Raising a lower bound with many small moment matrices: 4 electrons in 5 orbitals of the molecule CC(=N)O with its C2–N bond stretched to 1.40 Å

The molecule C₂H₅NO (SMILES CC(=N)O, with its heavy atoms numbered from the left), with its C2–N bond stretched from 1.26 to 1.40 Å. Bond lengths in Å: N–H8 1.01. We keep 4 electrons in 5 localized RHF/6-31G* orbitals, and freeze the other 28. Filled in the mean field: 1 = σ(N–H8), 2 = σ(C2–N). Empty: 3 = π*(C2–N), 4 = σ*(C2–N), 5 = σ*(N–H8).

Let a_p and b_p remove an up and a down electron from orbital p, and E_pq = a_p†a_q + b_p†b_q. Then H = Σ h_pq E_pq + ½ Σ (pq|rs) (E_pq E_rs − δ_qr E_ps) is defined by these rounded integrals, with h_pq = h_qp and (pq|rs) = (qp|rs) = (rs|pq). Any others are set to zero. That can drop small repulsion integrals, apart from their mean field, which we add to h. With that and the rounding, this H is only a model of the active space. Energies are in millihartree.
h11 = −2479, h22 = −2591, h33 = −1506, h44 = −1455, h55 = −1426, h12 = −214, h14 = 67, h15 = −268, h24 = 238, h25 = −40, h45 = 48
(11|11) = 766, (11|22) = 469, (11|33) = 379, (11|44) = 476, (11|55) = 681, (22|22) = 778, (22|33) = 517, (22|44) = 703, (22|55) = 442, (33|33) = 514, (33|44) = 527, (33|55) = 357, (44|44) = 692, (44|55) = 452, (55|55) = 667
(12|12) = 21, (13|13) = 18, (14|14) = 24, (15|15) = 170, (23|23) = 25, (24|24) = 169, (25|25) = 19, (34|34) = 39, (35|35) = 11, (45|45) = 22
(11|12) = 25, (11|14) = −5, (11|15) = 53, (11|24) = −114, (11|25) = 30, (22|12) = 23, (22|14) = −38, (22|15) = 116, (22|24) = −27, (22|25) = −6, (22|45) = 2, (33|12) = 6, (33|14) = −18, (33|15) = 81, (33|24) = 29, (33|25) = −6, (33|45) = 5, (44|12) = 15, (44|14) = −27, (44|15) = 126, (44|24) = −32, (44|25) = −9, (44|45) = 11, (55|12) = 12, (55|14) = 2, (55|15) = 16, (55|24) = −112, (55|25) = 22, (55|45) = 8
(12|14) = −18, (12|15) = 14, (12|24) = −14, (12|25) = 16, (12|45) = −15, (13|23) = 2, (13|34) = −9, (13|35) = 13, (14|15) = −6, (14|24) = −4, (14|25) = −13, (14|45) = 19, (15|24) = −54, (15|25) = −8, (15|45) = 11, (23|34) = 12, (23|35) = 2, (24|25) = −4, (24|45) = −10, (25|45) = −17, (34|35) = −5

E₀ is the lowest energy of this finite-basis H for 4 electrons with total spin 0. ⟨H⟩ is linear in the moments γ_pq = ⟨E_pq⟩ and Γ(pq|rs) = ⟨E_pq E_rs⟩ − δ_qr γ_ps, the spin-free one- and two-electron reduced density matrices (RDMs). As H is real, we can take the state to be real, with γ_pq = γ_qp and Γ(pq|rs) = Γ(rs|pq) = Γ(qp|sr). Minimizing ⟨H⟩ over all values of the moments that meet a chosen set of necessary conditions is a semidefinite program, and gives a lower bound (the variational 2-RDM method, or bootstrap).

Our operators are the excitations E_pq, the triplet excitations M_pq = √6 b_p†a_q, the singlet pairs S_pq = b_q a_p + b_p a_q, the triplet pairs T_pq = √6 a_q a_p, the hole pairs S† and T†, and c_p = √2 a_p and c†. The square roots only clear fractions. Averaging a state over all directions of its spin leaves γ and Γ unchanged, so we always do so, for trial states too. Then γ and Γ determine the averages of our operators' products. Normal ordering gives
⟨E_pq†E_rs⟩ = δ_pr γ_qs + Γ(qp|rs)
⟨S_pq†S_rs⟩ = Γ(pr|qs) + Γ(ps|qr)
⟨T_pq†T_rs⟩ = Γ(pr|qs) − Γ(ps|qr)
For holes, add 2δ_pq w_rs + 2δ_rs w_pq − δ_ps w_rq − δ_rq w_ps to each Γ(pq|rs), where w = δ − γ.

The N-representability conditions that we impose are:
- Sum rules, two for the number of electrons and one for the total spin: Σ γ_pp = 4, Σ_r Γ(pq|rr) = 3γ_pq and Σ_r Γ(pr|rq) = 0.
- Box bounds: 0 ≤ γ_pp ≤ 2, 0 ≤ Γ(pp|qq) ≤ 4, and any other γ is within ±1 and Γ within ±2.
- ⟨A†A⟩ ≥ 0 for each single operator A above.
- The square O†O has ⟨O†O⟩ ≥ 0 for every real combination O of the operators in a chosen basis, so that their moment matrix ⟨A†B⟩ is positive semidefinite. It has a block for each type of operator, and the constant 1 counts as type E. Complete blocks give the P (S, T), Q (S†, T†) and G (E, M) conditions.

This H is small enough to diagonalize, so we do that first. To make a trial state, we take the main kets of the exact lowest state, and optimize and round their amplitudes. This trial state, which we don't normalize, gives an upper bound. In its kets, pq creates the singlet pair a_p†b_q† + a_q†b_p†, and pp creates a_p†b_p†.
ψ = 500|11 22⟩ − 44|22 55⟩ − 38|11 44⟩ − 7|11 33⟩ + 6|15 24⟩ − 5|12 55⟩ − 5|22 44⟩ − 4|11 55⟩ − 4|12 45⟩ − 4|22 33⟩ + 4|44 55⟩ − 3|12 44⟩ + 2|22 45⟩
Its energy is U ≈ −6794.402, and its correlation energy, counted from its first ket, is 32. The orbitals hold 1.98, 1.99, 0.00, 0.01 and 0.02 electrons. By the gap we mean U minus the lower bound, and by a gain or loss a rise or fall of the lower bound. We also solve with complete blocks beforehand, and use that bound and E₀ to judge our progress and decide when to stop.

We start with these operators in the basis:
Complete blocks: M
The bound is then −6835.7.

Small matrices are cheaper than large ones, so instead of enlarging that basis we now choose small sets of operators of one type, and require each set's own moment matrix to be positive semidefinite. Sets may overlap. A step can start a new set, extend one, or merge two, and its cost is the number of new entries below the diagonal. At each step we look for moves that would rule out the current minimizer, and shortlist them by cheap estimates that use ψ. We try each candidate by solving again, and keep the one that gains most for its cost. Those that we show or work through are picked afterwards: the best of each sort of move, and a random sample of the others. Choices are made before rounding, and ties or very near ties are broken arbitrarily. Gains, losses and computed bounds follow from the rounded gaps, so a very small gain or loss shows as zero. Moments, matrix entries, weights and other diagnostics are each rounded from unrounded values, so they can disagree in the last digits, or show as zero when small. Numbers are computed in floating point unless they are called proved. Proved bounds are rounded outwards, and the windows between them come from the printed numbers, as do percentages. By the minimizer we mean the optimal moments, taken near their analytic centre if they aren't unique.

Steps 1 to 11, showing only what we keep:
step | gap | choice | cost | gain
1 | 41.3 | start {E24, E51} | 1 | 8.3
2 | 33.0 | add E42 to {E24, E51} | 2 | 11.3
3 | 21.69 | start {S11, S55} | 1 | 3.64
4 | 18.05 | start {S11†, S55†} | 1 | 2.24
5 | 15.81 | start {S15, S24} | 1 | 1.53
6 | 14.28 | add E15 to {E24, E42, E51} | 3 | 2.20
7 | 12.08 | start {T15, T24} | 1 | 1.86
8 | 10.22 | start {S15, S25} | 1 | 0.70
9 | 9.52 | start {S22, S33, S44} | 3 | 0.85
10 | 8.67 | add S44† to {S11†, S55†} | 2 | 0.42
11 | 8.25 | start {E12, E54} | 1 | 0.23

The dual solution is a certificate: it writes ⟨H⟩ as the bound plus nonnegative terms, such as weighted squares. A term's slack is its value in ψ, so the slacks add up to the gap and show where the bound, or ψ, falls short. In a tight certificate, an operator's square can therefore have a large weight only if the operator nearly annihilates ψ. A certificate's split into squares isn't unique, so squares that we quote in different places can come from different splits.

Step 12. The gap is 8.02. We try 22 candidates, and show 8.
Slack in each block or other part of the certificate, leaving out any that rounds to zero: single operators 0.3, E 0.7, M 5.4, S 1.2, S† 0.2, T 0.2.
Terms with most slack, taking at most one from each block: the square of M11 + 0.74 M21 − 0.65 M12 − 0.49 M44 + … with weight 36 has 1.8; the square of S15 − 0.23 S25 with weight 297 has 0.7.
The minimizer has Γ(12|55) = 0.011 (0.004 in ψ; coefficient 24 in ⟨H⟩, counting every term with this moment) and Γ(15|52) = −0.006 (−0.002 in ψ; coefficient −16 in ⟨H⟩). For A = T15 and B = T25,
⟨A†A⟩ = Γ(11|55) − Γ(15|51) = 0
⟨A†B⟩ = Γ(12|55) − Γ(15|52) = 0.017, ⟨B†B⟩ = Γ(22|55) − Γ(25|52) = 0.054
So O = A − 0.3B has ⟨O†O⟩ = −0.0053, against 0.0024 in ψ.
candidate | a violated O | ⟨O†O⟩ | in ψ | cost | gain
merge {S11, S55} and {S15, S25} | S15 − 0.4 S55 − 0.3 S25 | −0.0090 | 0.0078 | 4 | 0.46
merge {S11, S55} and {S22, S33, S44} | S55 + 0.9 S33 + 0.6 S44 + 0.1 S11 + 0.1 S22 | −0.071 | 0.0061 | 6 | 1.08
add S12 to {S11, S55} | S55 + 0.1 S11 − 0.05 S12 | −0.0054 | 0.0026 | 2 | 0.43
add S33 to {S11, S55} | S33 + 0.9 S55 + 0.1 S11 | −0.037 | 0.0031 | 2 | 0.32
add T25 to {T15, T24} | T24 + 0.3 T25 | −0.0072 | 0.0050 | 2 | 0.50
start {S22†, S44†, S55†} | S22† + 0.1 S44† + 0.03 S55† | −0.0094 | 0.0050 | 3 | 0.27
start {T13, T23} | T13 − T23 | −0.016 | 0.0015 | 1 | 0.16
start {T15, T25} | T15 − 0.3 T25 | −0.0053 | 0.0024 | 1 | 0.25
We add T25 to {T15, T24}.

Step 13. The gap is 7.52. We try 21 candidates, and show 7.
candidate | a violated O | ⟨O†O⟩ | in ψ | cost | gain
merge {S11, S55} and {S22, S33, S44} | S55 + 0.8 S33 + 0.7 S44 + 0.1 S11 + 0.1 S22 | −0.068 | 0.0047 | 6 | 1.04
add S22 to {S11, S55} | S55 + 0.1 S11 + 0.03 S22 | −0.0045 | 0.0033 | 2 | 0.28
add S33 to {S11, S55} | S33 + 0.9 S55 + 0.1 S11 | −0.030 | 0.0031 | 2 | 0.28
add S33† to {S11†, S44†, S55†} | S11† + 0.1 S55† + 0.04 S33† | −0.0057 | 0.0053 | 3 | 0.61
start {S15, S55} | S15 − 0.4 S55 | −0.0060 | 0.0074 | 1 | 0.19
start {T13, T23} | T13 − T23 | −0.026 | 0.0015 | 1 | 0.39
start {T14, T24} | T24 − 0.4 T14 | −0.0058 | 0.0051 | 1 | 0.21
We start {T13, T23}.

Step 14. The gap is 7.13. We try 20 candidates, and show 8.
The minimizer has Γ(23|43) = 0.0027 (0.0000 in ψ; coefficient 24 in ⟨H⟩), Γ(22|44) = 0.0006, Γ(24|42) = 0.0006 and Γ(33|33) = 0.0017. For O = S24 − 0.8 S33,
⟨O†O⟩ = [Γ(22|44) + Γ(24|42)] + 1.28Γ(33|33) − 3.2Γ(23|43) = 0.0012 + 0.0022 − 0.0086 = −0.0052, against 0.0030 in ψ.
candidate | a violated O | ⟨O†O⟩ | in ψ | cost | gain
merge {S11, S55} and {S22, S33, S44} | S55 + 0.8 S33 + 0.6 S44 + 0.1 S11 + 0.1 S22 | −0.075 | 0.0065 | 6 | 0.98
add S33 to {S11, S55} | S33 + S55 + 0.1 S11 | −0.042 | 0.0028 | 2 | 0.14
add S55 to {S15, S25} | S15 − 0.3 S55 | −0.0032 | 0.0052 | 2 | 0.25
add S33† to {S11†, S44†, S55†} | S11† + 0.1 S55† + 0.04 S33† | −0.0036 | 0.0053 | 3 | 0.52
add T14 to {T15, T24, T25} | T24 − 0.7 T14 + 0.4 T25 | −0.024 | 0.012 | 3 | 0.85
start {S15, S55} | S15 − 0.3 S55 | −0.0032 | 0.0052 | 1 | 0.12
start {S24, S33} | S24 − 0.8 S33 | −0.0052 | 0.0030 | 1 | 0.03
start {T14, T24} | T24 − 0.5 T14 | −0.012 | 0.0079 | 1 | 0.62
We start {T14, T24}.

Step 15. The gap is 6.51. We try 19 candidates, and show 7.
The minimizer has Γ(12|45) = 0.016 (0.009 in ψ; coefficient −30 in ⟨H⟩) and Γ(45|54) = −0.004 (0.000 in ψ; coefficient 22 in ⟨H⟩). For A = E54, B = E12 and C = E55,
⟨A†A⟩ = γ44 + Γ(45|54) = 0.0132
⟨A†B⟩ = Γ(12|45) = 0.0165, ⟨B†B⟩ = γ22 + Γ(12|21) = 0.021
⟨A†C⟩ = γ45 + Γ(45|55) = −0.010, ⟨B†C⟩ = Γ(12|55) = 0.006, ⟨C†C⟩ = γ55 + Γ(55|55) = 0.041
So O = A − 0.8B + 0.3C has ⟨O†O⟩ = −0.0050, against 0.012 in ψ.
candidate | a violated O | ⟨O†O⟩ | in ψ | cost | gain
merge {S15, S24} and {S15, S25} | S15 − S24 − 0.5 S25 | −0.0041 | 0.0046 | 1 | 0.15
add E55 to {E12, E54} | E54 − 0.8 E12 + 0.3 E55 | −0.0050 | 0.012 | 2 | 0.19
add S15 to {S11, S55} | S15 − 0.3 S55 | −0.0024 | 0.0052 | 2 | 0.13
add S55 to {S15, S25} | S15 − 0.3 S55 | −0.0024 | 0.0052 | 2 | 0.18
add S22† to {S11†, S44†, S55†} | S22† + 0.8 S11† + 0.1 S44† + 0.1 S55† | −0.042 | 0.0046 | 3 | 0.48
add S33† to {S11†, S44†, S55†} | S11† + 0.1 S55† + 0.04 S33† | −0.0036 | 0.0053 | 3 | 0.47
start {S15, S55} | S15 − 0.3 S55 | −0.0024 | 0.0052 | 1 | 0.08
We add S22† to {S11†, S44†, S55†}.

Step 16. The gap is 6.03. We try 19 candidates, and show 7.
The minimizer has Γ(24|33) = −0.004 (0.000 in ψ; coefficient 58 in ⟨H⟩) and Γ(23|34) = 0.0028 (0.0000 in ψ; coefficient 24 in ⟨H⟩). For A = T34 and B = T23,
⟨A†A⟩ = Γ(33|44) − Γ(34|43) = 0.000
⟨A†B⟩ = Γ(23|34) − Γ(24|33) = 0.0072, ⟨B†B⟩ = Γ(22|33) − Γ(23|32) = 0.001
So O = A − 0.9B has ⟨O†O⟩ = −0.012, against 0.0003 in ψ.
candidate | a violated O | ⟨O†O⟩ | in ψ | cost | gain
merge {S15, S24} and {S15, S25} | S24 + 0.4 S25 | −0.0023 | 0.0046 | 1 | 0.23
add S12 to {S11, S55} | S55 + 0.1 S11 − 0.04 S12 | −0.0031 | 0.0016 | 2 | 0.27
add S55 to {S15, S25} | S15 − 0.3 S55 | −0.0034 | 0.0052 | 2 | 0.23
add T34 to {T13, T23} | T34 − 0.9 T23 | −0.012 | 0.0003 | 2 | 0.19
start {T14, T15} | T15 + 0.5 T14 | −0.011 | 0.012 | 1 | 0.08
start {T14, T15, T25} | T15 + 0.7 T14 − 0.5 T25 | −0.032 | 0.015 | 3 | 0.22
start {T23, T34} | T34 − 0.9 T23 | −0.012 | 0.0003 | 1 | 0.19
We merge {S15, S24} and {S15, S25}.

Step 17. The gap is 5.80. We try 21 candidates, and show 7.
The minimizer has Γ(15|15) = −0.192 (−0.175 in ψ; coefficient 170 in ⟨H⟩) and Γ(14|15) = 0.040 (0.008 in ψ; coefficient −12 in ⟨H⟩). For A = S11†, B = S55† and C = S45†,
⟨A†A⟩ = 4 − 4γ11 + 2Γ(11|11) = 0.0383
⟨A†B⟩ = 2Γ(15|15) = −0.383, ⟨B†B⟩ = 4 − 4γ55 + 2Γ(55|55) = 3.95
⟨A†C⟩ = 2Γ(14|15) = 0.081, ⟨B†C⟩ = −2γ45 + 2Γ(45|55) = 0.01, ⟨C†C⟩ = 2 − γ44 − γ55 + Γ(44|55) + Γ(45|54) = 1.97
So O = A + 0.1B − 0.04C has ⟨O†O⟩ = −0.0022, against 0.0033 in ψ.
candidate | a violated O | ⟨O†O⟩ | in ψ | cost | gain
merge {S11, S55} and {S22, S33, S44} | S55 + 0.7 S33 + 0.7 S44 + 0.1 S11 + 0.1 S22 | −0.060 | 0.0050 | 6 | 0.74
add S15 to {S11, S55} | S15 − 0.3 S55 | −0.0034 | 0.0052 | 2 | 0.17
add S11 to {S22, S33, S44} | S33 + 0.04 S11 + 0.03 S22 | −0.0034 | 0.0051 | 3 | 0.20
add S33† to {S11†, S22†, S44†, S55†} | S11† + 0.1 S55† + 0.03 S33† | −0.0036 | 0.0031 | 4 | 0.48
add S45† to {S11†, S22†, S44†, S55†} | S11† + S22† + 0.1 S44† − 0.1 S45† + 0.1 S55† | −0.011 | 0.020 | 4 | 0.30
start {S15, S55} | S15 − 0.3 S55 | −0.0034 | 0.0052 | 1 | 0.13
start {T14, T15, T25} | T15 + 0.7 T14 − 0.5 T25 | −0.019 | 0.015 | 3 | 0.07
We start {S15, S55}.

Step 18. The gap is 5.67. We try 20 candidates, and show 5.
Terms with most slack: the square of M44 − 0.54 M54 + 0.42 M45 + 0.37 M22 + … with weight 30 has 0.8; the square of E54 − 0.86 E12 with weight 39 has 0.44; the square of T24 − 0.16 T14 with weight 237 has 0.33.
The minimizer has Γ(24|33) = −0.0027 (0.0000 in ψ; coefficient 58 in ⟨H⟩) and Γ(23|34) = 0.0017 (0.0000 in ψ; coefficient 24 in ⟨H⟩). For A = T23 and B = T34,
⟨A†A⟩ = Γ(22|33) − Γ(23|32) = 0.0004
⟨A†B⟩ = Γ(23|34) − Γ(24|33) = 0.0044, ⟨B†B⟩ = Γ(33|44) − Γ(34|43) = 0.002
So O = A − 0.9B has ⟨O†O⟩ = −0.0059, against 0.00038 in ψ.
candidate | a violated O | ⟨O†O⟩ | in ψ | cost | gain
merge {S11, S55} and {S22, S33, S44} | S55 + 0.8 S44 + 0.7 S33 + 0.1 S11 + 0.1 S22 | −0.071 | 0.0036 | 6 | 0.78
add E52 to {E15, E24, E42, E51} | E15 + 0.5 E24 + 0.07 E51 − 0.03 E52 | −0.0014 | 0.0011 | 4 | 0.19
add S33 to {S11, S55} | S33 + S55 + 0.1 S11 | −0.030 | 0.0028 | 2 | 0.19
add S33† to {S11†, S22†, S44†, S55†} | S11† + 0.1 S55† + 0.04 S33† | −0.0036 | 0.0053 | 4 | 0.50
start {T23, T34} | T23 − 0.9 T34 | −0.0059 | 0.00038 | 1 | 0.09
We merge {S11, S55} and {S22, S33, S44}.

Step 19. The gap is 4.89. We try 19 candidates, and show 8.
The minimizer has Γ(24|33) = −0.004 (0.000 in ψ; coefficient 58 in ⟨H⟩) and Γ(23|34) = 0.0025 (0.0000 in ψ; coefficient 24 in ⟨H⟩). For A = T34 and B = T23,
⟨A†A⟩ = Γ(33|44) − Γ(34|43) = 0.000
⟨A†B⟩ = Γ(23|34) − Γ(24|33) = 0.0066, ⟨B†B⟩ = Γ(22|33) − Γ(23|32) = 0.002
So O = A − 0.9B has ⟨O†O⟩ = −0.010, against 0.0003 in ψ.
candidate | a violated O | ⟨O†O⟩ | in ψ | cost | gain
merge {T15, T24, T25} and {T14, T24} | T15 + 0.7 T14 − 0.5 T25 | −0.021 | 0.015 | 2 | 0.42
add E52 to {E15, E24, E42, E51} | E15 + 0.5 E24 + 0.07 E51 − 0.03 E52 | −0.0013 | 0.0011 | 4 | 0.18
add S33 to {S15, S24, S25} | S24 − 0.8 S33 | −0.0056 | 0.0030 | 3 | 0.11
add S33 to {S15, S55} | S15 + 0.8 S33 − 0.3 S55 | −0.0064 | 0.0043 | 2 | 0.05
add S45† to {S11†, S22†, S44†, S55†} | S11† + 0.1 S55† − 0.04 S45† + 0.02 S44† | −0.0025 | 0.0033 | 4 | 0.23
add T14 to {T15, T24, T25} | T15 + 0.7 T14 − 0.5 T25 | −0.021 | 0.015 | 3 | 0.42
add T34 to {T13, T23} | T34 − 0.9 T23 | −0.010 | 0.0003 | 2 | 0.17
start {T23, T34} | T34 − 0.9 T23 | −0.010 | 0.0003 | 1 | 0.17
We merge {T15, T24, T25} and {T14, T24}.

Step 20. The gap is 4.47. We try 21 candidates, and show 6.
The minimizer has Γ(23|43) = 0.0028 (0.0000 in ψ; coefficient 24 in ⟨H⟩) and Γ(13|53) = −0.0020 (0.0000 in ψ; coefficient 26 in ⟨H⟩). For A = S24, B = S15 and C = S33,
⟨A†A⟩ = Γ(22|44) + Γ(24|42) = 0.002
⟨A†B⟩ = Γ(12|54) + Γ(14|52) = 0.0004, ⟨B†B⟩ = Γ(11|55) + Γ(15|51) = 0.001
⟨A†C⟩ = 2Γ(23|43) = 0.0057, ⟨B†C⟩ = 2Γ(13|53) = −0.0039, ⟨C†C⟩ = 2Γ(33|33) = 0.006
So O = A − 0.9B − 0.9C has ⟨O†O⟩ = −0.010, against 0.0031 in ψ.
candidate | a violated O | ⟨O†O⟩ | in ψ | cost | gain
add E33 to {E15, E24, E42, E51} | E24 + 0.6 E33 + 0.1 E42 − 0.04 E51 | −0.0041 | 0.0018 | 4 | 0.41
add S33 to {S15, S24, S25} | S24 − 0.9 S15 − 0.9 S33 | −0.010 | 0.0031 | 3 | 0.09
add S45 to {S15, S24, S25} | S15 + 0.5 S45 | −0.0024 | 0.0028 | 3 | 0.14
add S33† to {S11†, S22†, S44†, S55†} | S22† + 0.9 S11† + 0.1 S44† + 0.1 S55† + 0.05 S33† | −0.010 | 0.0052 | 4 | 0.34
start {S15, S45} | S15 + 0.5 S45 | −0.0024 | 0.0028 | 1 | 0.05
start {T34, T35} | T34 + 0.9 T35 | −0.012 | 0 | 1 | 0.19
We start {T34, T35}.

Step 21. The gap is 4.28. We try 20 candidates, and show 7.
candidate | a violated O | ⟨O†O⟩ | in ψ | cost | gain
merge {T13, T23} and {T34, T35} | T34 − 0.9 T23 + 0.2 T35 | −0.015 | 0.0003 | 4 | 0.39
add S45† to {S11†, S22†, S44†, S55†} | S11† + 0.1 S55† − 0.03 S45† + 0.01 S44† | −0.0016 | 0.0018 | 4 | 0.13
add T34 to {T13, T23} | T34 − 0.9 T23 | −0.014 | 0.0003 | 2 | 0.33
add T23 to {T34, T35} | T34 − 0.9 T23 | −0.014 | 0.0003 | 2 | 0.32
start {S15, S45} | S15 + 0.5 S45 | −0.0021 | 0.0028 | 1 | 0.03
start {S11†, S33†, S55†} | S11† + 0.1 S55† + 0.03 S33† | −0.0032 | 0.0031 | 3 | 0.16
start {T23, T34} | T34 − 0.9 T23 | −0.014 | 0.0003 | 1 | 0.30
We start {T23, T34}.

Step 22. The gap is 3.98. We try 18 candidates, and show 7.
Slack by part: E 0.71, M 1.65, S 0.82, S† 0.12, T 0.68.
Terms with most slack: the square of M14 − 0.75 M25 − 0.52 M54 − 0.45 M22 + … with weight 21 has 0.5; the square of T24 + 0.78 T15 − 0.11 T14 − 0.08 T25 with weight 158 has 0.45; the square of E54 − 0.82 E12 with weight 38 has 0.40.
For A = S22†, B = S44† and C = S33†,
⟨A†A⟩ = 4 − 4γ22 + 2Γ(22|22) = 0.0254
⟨A†B⟩ = 2Γ(24|24) = −0.316, ⟨B†B⟩ = 4 − 4γ44 + 2Γ(44|44) = 3.96
⟨A†C⟩ = 2Γ(23|23) = −0.115, ⟨B†C⟩ = 2Γ(34|34) = 0.01, ⟨C†C⟩ = 4 − 4γ33 + 2Γ(33|33) = 3.99
So O = A + 0.08B + 0.03C has ⟨O†O⟩ = −0.0031, against 0.0014 in ψ.
candidate | a violated O | ⟨O†O⟩ | in ψ | cost | gain
merge {S15, S24, S25} and {S15, S55} | S15 − 0.6 S24 − 0.2 S55 | −0.00068 | 0.0032 | 2 | 0.10
add S33 to {S15, S24, S25} | S15 + 0.7 S33 | −0.0068 | 0.0028 | 3 | 0.11
add S33† to {S11†, S22†, S44†, S55†} | S22† + 0.08 S44† + 0.03 S33† | −0.0031 | 0.0014 | 4 | 0.37
add S45† to {S11†, S22†, S44†, S55†} | S11† + 0.1 S55† − 0.03 S45† + 0.01 S44† | −0.0013 | 0.0018 | 4 | 0.13
add T35 to {T13, T23} | T13 + T35 | −0.0056 | 0.0012 | 2 | 0.07
start {S23, S34} | S23 + S34 | −0.0032 | 0.00013 | 1 | 0.09
start {S22†, S33†, S44†} | S22† + 0.08 S44† + 0.03 S33† | −0.0031 | 0.0014 | 3 | 0.19
We add S33† to {S11†, S22†, S44†, S55†}.

Step 23. The gap is 3.61. We try 19 candidates, and show 9.
candidate | a violated O | ⟨O†O⟩ | in ψ | cost | gain
merge {S15, S24, S25} and {S15, S55} | S15 − 0.7 S24 − 0.2 S55 | −0.00088 | 0.0033 | 2 | 0.10
add E52 to {E15, E24, E42, E51} | E15 + 0.5 E24 + 0.07 E51 − 0.03 E52 | −0.0013 | 0.0011 | 4 | 0.19
add S33 to {S15, S24, S25} | S15 + 0.8 S33 | −0.0066 | 0.0030 | 3 | 0.08
add S55 to {S15, S24, S25} | S15 − 0.7 S24 − 0.2 S55 | −0.00088 | 0.0033 | 3 | 0.10
add S12 to {S15, S55} | S15 − 0.2 S55 + 0.02 S12 | −0.00062 | 0.0041 | 2 | 0.04
add S45 to {S15, S55} | S15 + 0.4 S45 | −0.00083 | 0.0026 | 2 | 0.06
add S12 to {S11, S22, S33, S44, S55} | S55 + 0.1 S11 − 0.04 S12 | −0.0030 | 0.0016 | 5 | 0.31
add T13 to {T34, T35} | T13 + T35 | −0.0039 | 0.0012 | 2 | 0.05
start {S23, S34} | S23 + S34 | −0.0018 | 0.00013 | 1 | 0.05
We add S12 to {S11, S22, S33, S44, S55}.

Step 24. The gap is 3.30. We try 19 candidates, and show 5.
candidate | a violated O | ⟨O†O⟩ | in ψ | cost | gain
merge {S15, S24, S25} and {S15, S55} | S15 − 0.7 S24 − 0.2 S55 | −0.0012 | 0.0033 | 2 | 0.09
add E52 to {E15, E24, E42, E51} | E15 + 0.5 E24 + 0.07 E51 − 0.02 E52 | −0.00052 | 0.00047 | 4 | 0.08
add S45 to {S15, S24, S25} | S15 + 0.5 S45 | −0.0017 | 0.0028 | 3 | 0.10
add S33 to {S15, S55} | S15 + 0.8 S33 | −0.0062 | 0.0030 | 2 | 0.08
start {S23, S34} | S23 + S34 | −0.0021 | 0.00013 | 1 | 0.06
We start {S23, S34}.

Step 25. The gap is 3.24. We try 19 candidates, and show 6.
The minimizer has Γ(14|55) = −0.005 (0.000 in ψ; coefficient 4 in ⟨H⟩). For A = S15 and B = S45,
⟨A†A⟩ = Γ(11|55) + Γ(15|51) = 0.0008
⟨A†B⟩ = Γ(14|55) + Γ(15|54) = −0.0041, ⟨B†B⟩ = Γ(44|55) + Γ(45|54) = 0.0065
So O = A + 0.5B has ⟨O†O⟩ = −0.0017, against 0.0028 in ψ.
candidate | a violated O | ⟨O†O⟩ | in ψ | cost | gain
merge {S15, S24, S25} and {S15, S55} | S15 − 0.7 S24 − 0.2 S55 | −0.0012 | 0.0033 | 2 | 0.10
add S45 to {S15, S55} | S15 + 0.5 S45 | −0.0017 | 0.0028 | 2 | 0.08
add S15 to {S11, S12, S22, S33, S44, S55} | S15 + 0.8 S33 | −0.0063 | 0.0030 | 6 | 0.18
start {S15, S33} | S15 + 0.8 S33 | −0.0063 | 0.0030 | 1 | 0.04
start {S15, S33, S44} | S15 + S33 − 0.2 S44 | −0.010 | 0.0025 | 3 | 0.05
start {S15, S45} | S15 + 0.5 S45 | −0.0017 | 0.0028 | 1 | 0.02
We merge {S15, S24, S25} and {S15, S55}.

Steps 26 to 33, showing only what we keep:
step | gap | choice | cost | gain
26 | 3.14 | start {S15, S33} | 1 | 0.04
27 | 3.10 | add S45 to {S15, S24, S25, S55} | 4 | 0.10
28 | 3.00 | add E52 to {E15, E24, E42, E51} | 4 | 0.11
29 | 2.893 | merge {S11, S12, S22, S33, S44, S55} and {S15, S33} | 5 | 0.102
30 | 2.791 | add E41 to {E15, E24, E42, E51, E52} | 5 | 0.108
31 | 2.683 | add E52 to {E12, E54} | 2 | 0.034
32 | 2.649 | add S25† to {S11†, S22†, S33†, S44†, S55†} | 5 | 0.063
33 | 2.586 | add E11 to {E15, E24, E41, E42, E51, E52} | 6 | 0.070

We stop here to keep the program small. We end with 10 sets and 80 entries, for which the bound is −6796.918 and the gap is 2.516:
set | loss if removed
E12, E52, E54 | 0.50
E11, E15, E24, E41, E42, E51, E52 | 32.7
S23, S34 | 0.066
S15, S24, S25, S45, S55 | 0.54
S11, S12, S15, S22, S33, S44, S55 | 4.23
S11†, S22†, S25†, S33†, S44†, S55† | 3.99
T13, T23 | 0.70
T14, T15, T24, T25 | 1.85
T34, T35 | 0.247
T23, T34 | 0.135
Merging all the sets of each type would take 145 entries and leave a gap of 2.390.

Completing every block, which gives all of P, Q and G, would leave a gap of 0.950. Adding the T1 and T2 conditions as well, ⟨O†O + OO†⟩ ≥ 0 for every cubic O, would leave 0.118.

The sum-of-squares certificate for the conditions that we chose, rounded to rational numbers and verified in exact arithmetic, proves E₀ ≥ −6796.918. These are some of its main squares:
weight | operator | slack
463 | E24 − 0.17 E15 + 0.09 E42 − 0.05 E51 + … | 0.10
350 | E15 + 0.09 E51 − 0.04 E42 + … | 0.08
100 | S22† − 0.16 S25† + 0.09 S11† + 0.08 S44† + … | 0.05
86 | S11† + 0.09 S55† + 0.07 S25† + … | 0.04
85 | S55 − 0.4 S15 + 0.11 S44 + 0.09 S11 + … | 0.04
55 | M15 + 0.51 M11 + 0.3 M55 − 0.17 M12 + … | 0.15
To see why E24 and E42 go together, note that E24|11 44⟩ = E42|11 22⟩. These kets have amplitudes −38 and 500 in ψ, so they cancel in E24 + 0.076 E42. Its square averages to 0.0021 in ψ, against 0.014 for E24 alone.
Note that E15|22 55⟩ = E51|11 22⟩. These kets have amplitudes −44 and 500 in ψ, so they cancel in E15 + 0.088 E51. Its square averages to 0.0023 in ψ, against 0.018 for E15 alone.
Note that S22†|11 44⟩ = S44†|11 22⟩. These kets have amplitudes −38 and 500 in ψ, so they cancel in S22† + 0.076 S44†. Its square averages to 0.0010 in ψ, against 0.024 for S22† alone.

With the trial state, we have proved −6796.918 ≤ E₀ ≤ −6794.401, a window of 2.517, or 7.9% of ψ's correlation energy. Our earlier diagonalization gave E₀ ≈ −6794.518, so the lower bound is off by 2.400 and the upper by 0.117.